A wire network of six cells at flux 1/5 per square

1 · · ·
2 2 3 ·
4 4 5 6
4 · 5 ·

Equal digits mark the unit squares of one cell, and thin wires follow the cells' outlines. With f = 1/5 flux quanta per square, bound the lowest eigenvalue λ of (−i d/ds − a)², where a is the vector potential along a wire and junctions are Kirchhoff. In a superconductor, λ sets the Little–Parks shift of Tc.

Bounds are rounded outwards (lower ones down, upper ones up). Percentages come from the printed bounds.

From the picture's lower left corner, the junctions are at A(0, 3), B(1, 3), C(2, 3), D(0, 2), E(2, 2), F(3, 2), G(2, 1), H(3, 1). A ring of length P whose flux is δ from an integer costs at least (2πδ/P)². Share out each wire's kinetic energy among rings:

cells enclosed | wires | P | flux | level | share | share×level ≥
1 | AB AB′ | 4 | 1/5 | π²/100 | 1/2 | 0.0493
3 | CE CF EF | 4 | 1/5 | π²/100 | 1/2 | 0.0493
4 | DE DG EG | 8 | 3/5 | π²/100 | 1/2 | 0.0493
6 | FH FH′ | 4 | 1/5 | π²/100 | 1/2 | 0.0493
1, 2 | AB′ AD BC CE DE | 8 | 3/5 | π²/100 | 1/2 | 0.0493
5, 6 | EF EG FH′ GH | 8 | 3/5 | π²/100 | 1/2 | 0.0493
2, 3, 4, 5 | AB AD BC CF DG FH GH | 14 | 8/5 | 4π²/1225 | 1/2 | 0.0161

No wire's shares may exceed 1 in all, and each wire collects share×level from every ring through it. The phase θ is for later.

wire | cells beside it | ℓ | θ = 2πf∫x dy | share used | cost per probability
AB | 1, 2 | 1 | 0 | 1 | 0.0493 + 0.0161 = 0.0654
AB′ | 1 | 3 | −2π/5 | 1 | 0.0493 + 0.0493 = 0.0986
AD | 2 | 1 | 0 | 1 | 0.0493 + 0.0161 = 0.0654
BC | 2 | 1 | 0 | 1 | 0.0493 + 0.0161 = 0.0654
CE | 2, 3 | 1 | −4π/5 | 1 | 0.0493 + 0.0493 = 0.0986
CF | 3 | 2 | −6π/5 | 1 | 0.0493 + 0.0161 = 0.0654
DE | 2, 4 | 2 | 0 | 1 | 0.0493 + 0.0493 = 0.0986
DG | 4 | 5 | 2π/5 | 1 | 0.0493 + 0.0161 = 0.0654
EF | 3, 5 | 1 | 0 | 1 | 0.0493 + 0.0493 = 0.0986
EG | 4, 5 | 1 | −4π/5 | 1 | 0.0493 + 0.0493 = 0.0986
FH | 5, 6 | 1 | −6π/5 | 1 | 0.0493 + 0.0161 = 0.0654
FH′ | 6 | 3 | −8π/5 | 1 | 0.0493 + 0.0493 = 0.0986
GH | 5 | 3 | 2π/5 | 1 | 0.0493 + 0.0161 = 0.0654

The cheapest wire bounds the whole, so λ ≥ 0.0654, set by AB, AD, BC, CF, DG, FH and GH. From above, London's trial state has constant modulus. If its phase winds (0, 0, 0, 1, 0, 0) times around the cells, its loop currents 2πj obey Kirchhoff's equations, with lengths as resistances and winding − flux as the source:

4j₁ − j₂ = −1/5
−j₁ + 6j₂ − j₃ − 2j₄ = −2/5
−j₂ + 4j₃ − j₅ = −1/5
−2j₂ + 8j₄ − j₅ = 1 − 3/5
−j₃ − j₄ + 6j₅ − j₆ = −2/5
−j₅ + 4j₆ = −1/5

Thus j ≈ (−0.07230, −0.08920, −0.09531, 0.01620, −0.09202, −0.07300), and Σj×(right side) ≈ 0.12709. Times 4π², over the total length 25, this gives λ ≤ 0.2007. The windings (0, 0, 0, 1, 1, 0) give the next-lowest value, 0.2067.

Solving on each wire gives an exact count. The levels below k² number Σ⌊kℓ/π⌋ plus the negative pivots of the Hermitian matrix with diagonal Σ cot kℓ and off-diagonals −Σexp(iθ)/sin kℓ.

Here every kℓ is below π, so only the pivots count.

k | pivots, A to H | count
0.3809 | 5.45, 3.57, 4.01, 0.815, 6.10, 4.49, 0.096, 0.052 | 0
0.381 | 5.45, 3.56, 4.01, 0.813, 6.09, 4.49, 0.091, −0.0088 | 1

The count gives 0.145084 ≤ λ ≤ 0.145161. The rings reach 45% of that upper bound, and London's exceeds it by 38%.

The three methods at this and other fields:

flux f | rings' bound, best shares | λ | London's bound | windings
1/12 | 0.0337 | 0.0615 to 0.0616 | 0.0649 | (0, 0, 0, 0, 0, 0)
1/6 | 0.0863 | 0.132 to 0.133 | 0.153 | (0, 0, 0, 1, 0, 0)
1/5 | 0.0693 | 0.145084 to 0.145161 | 0.201 | (0, 0, 0, 1, 0, 0)
1/4 | 0.0649 | 0.147 to 0.148 | 0.207 | (0, 1, 0, 1, 1, 0)
1/3 | 0.0395 | 0.105 to 0.106 | 0.151 | (0, 1, 0, 1, 1, 0)
5/12 | 0.0503 | 0.127 to 0.128 | 0.224 | (0, 1, 0, 1, 1, 0)
1/2 | 0.102 | 0.176 to 0.177 | 0.352 | (0, 1, 0, 2, 1, 1)